Two bosons and an impurity in a one-dimensional trap

Two identical bosons A of mass 4 and an atom B of mass 3 move on a continuous line, each in a harmonic trap with ħ = ω = 1. Pairs repel by gδ(x − x′), with g(AA) = 5 and g(AB) = 1. E is the lowest level of odd parity of the internal motion, without the centre of mass's ½.

Bounds are rounded outwards (lower ones down, upper ones up). Gaps come from the printed numbers.

In mass-scaled coordinates this is a plane oscillator, where a pair of reduced mass μ makes a δ line of strength γ = g√μ: 5√2 = 7.0711 for AA and 1√(12/7) = 1.3093 for AB. Each ordering fills a wedge of angle φ, with cos²φ = 2 × (12/7)/4² = 3/14 (62.425°) for AAB and cos²φ = (12/7) × (12/7)/3² = 16/49 (55.150°) for ABA. Free levels are 2, 4, 4, 6, 6, 6, 8, 8, …, and hard cores on all three pairs give 1 + 180°/62.425° in AAB, so 2 ≤ E ≤ 3.884.

In the free state with (1, 0) quanta along and across AA, √π V = 7.0711 + 2 × 1.3093 × 3/14 ≈ 7.632, so first order estimates 2 + 7.632/√π = 6.306, beyond even the hard-core value.

Weinstein weakens each line by letting it act on only n Hermite modes. With G their free resolvent, each negative eigenvalue of 1/γ + G(ε) is a level lifted above ε. Take ε = 3.18 and the mode x exp(−x²/2), which leaves 1.68 for the motion across. On one line G = Γ(−0.59)/2Γ(−0.09) = 0.1555. Between lines whose directions differ by θ, √π G = Σⱼ C(2j, j) 4⁻ʲ cos²ʲ⁻¹θ (cos²θ − 2j sin²θ)/(2j + 2 − ε):
AA and AB, θ = 62.425°: √(3/14) × [−1/1.18 − (19/28)/0.82 − (369/1568)/2.82 − (405/6272)/4.82 − 0.0163/6.82 + …], so the whole series gives G = −0.4635
AB and the other AB, θ = 180° − 55.150°: −√(16/49) × [−1/1.18 − (25/49)/0.82 − (696/2401)/2.82 − (2080/16807)/4.82 − 0.0482/6.82 + …], so G = 0.5184.
On AA and the normalized sum of the AB modes (whose coupling to AA gains √2), 1/γ + G = [[0.1414 + 0.1555, −0.6555], [−0.6555, 0.7638 + 0.1555 + 0.5184]], with eigenvalues −0.0016 and 1.74. Of one free level under 3.18, none can stay, so E ≥ 3.18. At 3.23, [[0.341, −0.663], [−0.663, 1.484]] lifts zero of one, too few.

Rayleigh–Ritz with polynomials in each wedge's polar coordinates gives upper bounds. Gaps are relative to the shift from 2, about 1.24.
n | trial functions | lower | upper | gap | time
1 | 4 | 3.18 | 3.72 | 44% | 70 ms
2 | 12 | 3.237 | 3.250 | 1.0% | 80 ms
4 | 40 | 3.24172 | 3.24219 | 0.038% | 0.095 s
8 | 84 | 3.242117 | 3.242178 | 0.0049% | 0.13 s
16 | 180 | 3.2421685 | 3.2421777 | 0.00074% | 0.23 s
32 | 288 | 3.2421761 | 3.2421777 | 0.00013% | 0.53 s
So 3.2421761 ≤ E ≤ 3.2421777. Eight modes give 2.187 without AA (whose trial ⟨V⟩ is 0.184) and 2.850 without AB (whose trial ⟨V⟩ is 0.217).

The same methods enclose the other low levels of this symmetry.
level | free | bounds (lower at n = 8) | all cores hard
second | 4 | [5.16713, 5.16737] | 3 + 180°/62.425° ≈ 5.883 in AAB
third | 4 | [5.469740, 5.469748] | 1 + 360°/62.425° ≈ 6.767 in AAB
fourth | 6 | [6.869040, 6.869043] | 1 + 360°/55.150° ≈ 7.528 in ABA
fifth | 6 | [7.11180, 7.11239] | 5 + 180°/62.425° ≈ 7.883 in AAB
sixth | 6 | [7.411515, 7.411549] | 3 + 360°/62.425° ≈ 8.767 in AAB

Scaling all couplings:
g(AA), g(AB) | lower at n = 16 | upper
0.5, 0.1 | 2.3453425 | 2.3453428
2.5, 0.5 | 2.9506301 | 2.9506350
10, 2 | 3.491581 | 3.491594
50, 10 | 3.791760 | 3.791773